The zero-point energy of springs on a pentagon

Each site has a position x and a momentum p = −i∂/∂x. Enclose the lowest eigenvalue E₀ of
  (a) 2H = Σ pᵢ² + x₁² + x₂² + x₃² + x₄² + x₅² + (x₁ − x₂)² + (x₁ − x₅)² + (x₂ − x₃)² + (x₃ − x₄)² + (x₄ − x₅)²
  (b) 2H = Σ pᵢ² + 2x₁² + 2x₂² + 2x₃² + 2x₄² + 2x₅² + (x₁ − x₂)² + (x₁ − x₅)² + (x₂ − x₃)² + (x₃ − x₄)² + (x₄ − x₅)²
  (c) 2H = Σ pᵢ² + x₁² + x₂² + x₃² + x₄² + x₅² + 2(x₁ − x₂)² + 2(x₁ − x₅)² + 2(x₂ − x₃)² + 2(x₃ − x₄)² + 2(x₄ − x₅)²

Bounds are rounded outwards (lower ones down, upper ones up), and the rounded matrix W has its diagonal lowered where the proof needs it. Percentages come from the rounded numbers as printed.

(a) The potential is xᵀKx/2, with K = [[3, −1, 0, 0, −1], [−1, 3, −1, 0, 0], [0, −1, 3, −1, 0], [0, 0, −1, 3, −1], [−1, 0, 0, −1, 3]]. Dropping the springs gives E₀ ≥ 5/2 = 2.5, and a product of Gaussians gives E₀ ≤ ½Σ√Kᵢᵢ = 5√3/2 ≤ 4.3302. The exact answer is ½ tr √K, so let W be a rounded, symmetric √K. With A = ∇ + Wx and R = K − W², 2H = A†·A + ΣWᵢᵢ + xᵀRx. If R is diagonally dominant then R ⪰ 0, and ½ tr W is a lower bound. The energy of the state exp(−xᵀWx/2) exceeds that by ¼ tr(RW⁻¹), which is at most (tr R)/(4w) if W ⪰ w > 0.

Take W = [[1.6, −0.3, 0, 0, −0.3], [−0.3, 1.6, −0.3, 0, 0], [0, −0.3, 1.6, −0.3, 0], [0, 0, −0.3, 1.6, −0.3], [−0.3, 0, 0, −0.3, 1.6]].
Then R = [[0.26, −0.04, −0.09, −0.09, −0.04], [−0.04, 0.26, −0.04, −0.09, −0.09], [−0.09, −0.04, 0.26, −0.04, −0.09], [−0.09, −0.09, −0.04, 0.26, −0.04], [−0.04, −0.09, −0.09, −0.04, 0.26]], whose diagonal dominates by 0, 0, 0, 0, 0. So E₀ ≥ 4. Gershgorin's discs give w = 1, and E₀ ≤ 4 + 1.3/(4·1) = 4.325.

Take W = [[1.64, −0.3, −0.04, −0.04, −0.3], [−0.3, 1.64, −0.3, −0.04, −0.04], [−0.04, −0.3, 1.64, −0.3, −0.04], [−0.04, −0.04, −0.3, 1.64, −0.3], [−0.3, −0.04, −0.04, −0.3, 1.64]].
Then R = [[0.1272, −0.0416, 0.0172, 0.0172, −0.0416], [−0.0416, 0.1272, −0.0416, 0.0172, 0.0172], [0.0172, −0.0416, 0.1272, −0.0416, 0.0172], [0.0172, 0.0172, −0.0416, 0.1272, −0.0416], [−0.0416, 0.0172, 0.0172, −0.0416, 0.1272]], whose diagonal dominates by 0.0096, 0.0096, 0.0096, 0.0096, 0.0096. So E₀ ≥ 4.1. Gershgorin's discs give w = 0.96, and E₀ ≤ 4.1 + 0.636/(4·0.96) = 273/64 ≤ 4.2657.

Hence 4.1 ≤ E₀ ≤ 4.2657, a gap of 9.4% of the upper bound on what the springs add (4.2657 − 2.5 = 1.7657). Numerically (uncertified) E₀ ≈ 4.1923, so the lower bound has 56% of the slack.

(b) Now K = [[4, −1, 0, 0, −1], [−1, 4, −1, 0, 0], [0, −1, 4, −1, 0], [0, 0, −1, 4, −1], [−1, 0, 0, −1, 4]]. Without springs, E₀ ≥ 5√2/2 ≥ 3.5355, and a product of Gaussians gives E₀ ≤ ½Σ√Kᵢᵢ = 5.

Take W = [[1.8, −0.3, 0, 0, −0.3], [−0.3, 1.8, −0.3, 0, 0], [0, −0.3, 1.8, −0.3, 0], [0, 0, −0.3, 1.8, −0.3], [−0.3, 0, 0, −0.3, 1.8]].
Then R = [[0.58, 0.08, −0.09, −0.09, 0.08], [0.08, 0.58, 0.08, −0.09, −0.09], [−0.09, 0.08, 0.58, 0.08, −0.09], [−0.09, −0.09, 0.08, 0.58, 0.08], [0.08, −0.09, −0.09, 0.08, 0.58]], whose diagonal dominates by 0.24, 0.24, 0.24, 0.24, 0.24. So E₀ ≥ 4.5. Gershgorin's discs give w = 1.2, and E₀ ≤ 4.5 + 2.9/(4·1.2) = 245/48 ≤ 5.1042, which does not improve on the earlier upper bound.

Take W = [[1.96, −0.26, −0.02, −0.02, −0.26], [−0.26, 1.96, −0.26, −0.02, −0.02], [−0.02, −0.26, 1.96, −0.26, −0.02], [−0.02, −0.02, −0.26, 1.96, −0.26], [−0.26, −0.02, −0.02, −0.26, 1.96]].
Then R = [[0.0224, 0.0084, 0.0004, 0.0004, 0.0084], [0.0084, 0.0224, 0.0084, 0.0004, 0.0004], [0.0004, 0.0084, 0.0224, 0.0084, 0.0004], [0.0004, 0.0004, 0.0084, 0.0224, 0.0084], [0.0084, 0.0004, 0.0004, 0.0084, 0.0224]], whose diagonal dominates by 0.0048, 0.0048, 0.0048, 0.0048, 0.0048. So E₀ ≥ 4.9. Gershgorin's discs give w = 1.4, and E₀ ≤ 4.9 + 0.112/(4·1.4) = 4.92.

Hence 4.9 ≤ E₀ ≤ 4.92, a gap of 1.4% of the upper bound on what the springs add (4.92 − 3.5355 = 1.3845). Numerically E₀ ≈ 4.9164, so the lower bound has 82% of the slack.

(c) Now K = [[5, −2, 0, 0, −2], [−2, 5, −2, 0, 0], [0, −2, 5, −2, 0], [0, 0, −2, 5, −2], [−2, 0, 0, −2, 5]]. Without springs, E₀ ≥ 5/2 = 2.5, and a product of Gaussians gives E₀ ≤ ½Σ√Kᵢᵢ = 5√5/2 ≤ 5.5902.

Keeping only the diagonal and the bonds, take W = [[2, −0.5, 0, 0, −0.5], [−0.5, 2, −0.5, 0, 0], [0, −0.5, 2, −0.5, 0], [0, 0, −0.5, 2, −0.5], [−0.5, 0, 0, −0.5, 2]].
Then R = [[0.5, 0, −0.25, −0.25, 0], [0, 0.5, 0, −0.25, −0.25], [−0.25, 0, 0.5, 0, −0.25], [−0.25, −0.25, 0, 0.5, 0], [0, −0.25, −0.25, 0, 0.5]], whose diagonal dominates by 0, 0, 0, 0, 0. So E₀ ≥ 5. Gershgorin's discs give w = 1, and E₀ ≤ 5 + 2.5/(4·1) = 5.625, which does not improve on the earlier upper bound.

Take W = [[2.05, −0.5, −0.05, −0.05, −0.5], [−0.5, 2.05, −0.5, −0.05, −0.05], [−0.05, −0.5, 2.05, −0.5, −0.05], [−0.05, −0.05, −0.5, 2.05, −0.5], [−0.5, −0.05, −0.05, −0.5, 2.05]].
Then R = [[0.2925, −0.0025, −0.095, −0.095, −0.0025], [−0.0025, 0.2925, −0.0025, −0.095, −0.095], [−0.095, −0.0025, 0.2925, −0.0025, −0.095], [−0.095, −0.095, −0.0025, 0.2925, −0.0025], [−0.0025, −0.095, −0.095, −0.0025, 0.2925]], whose diagonal dominates by 0.0975, 0.0975, 0.0975, 0.0975, 0.0975. So E₀ ≥ 5.125. Gershgorin's discs give w = 0.95, and E₀ ≤ 5.125 + 1.4625/(4·0.95) = 1675/304 ≤ 5.5099.

Hence 5.125 ≤ E₀ ≤ 5.5099, a gap of 13% of the upper bound on what the springs add (5.5099 − 2.5 = 3.0099). Numerically E₀ ≈ 5.3099, so the upper bound has 52% of the slack.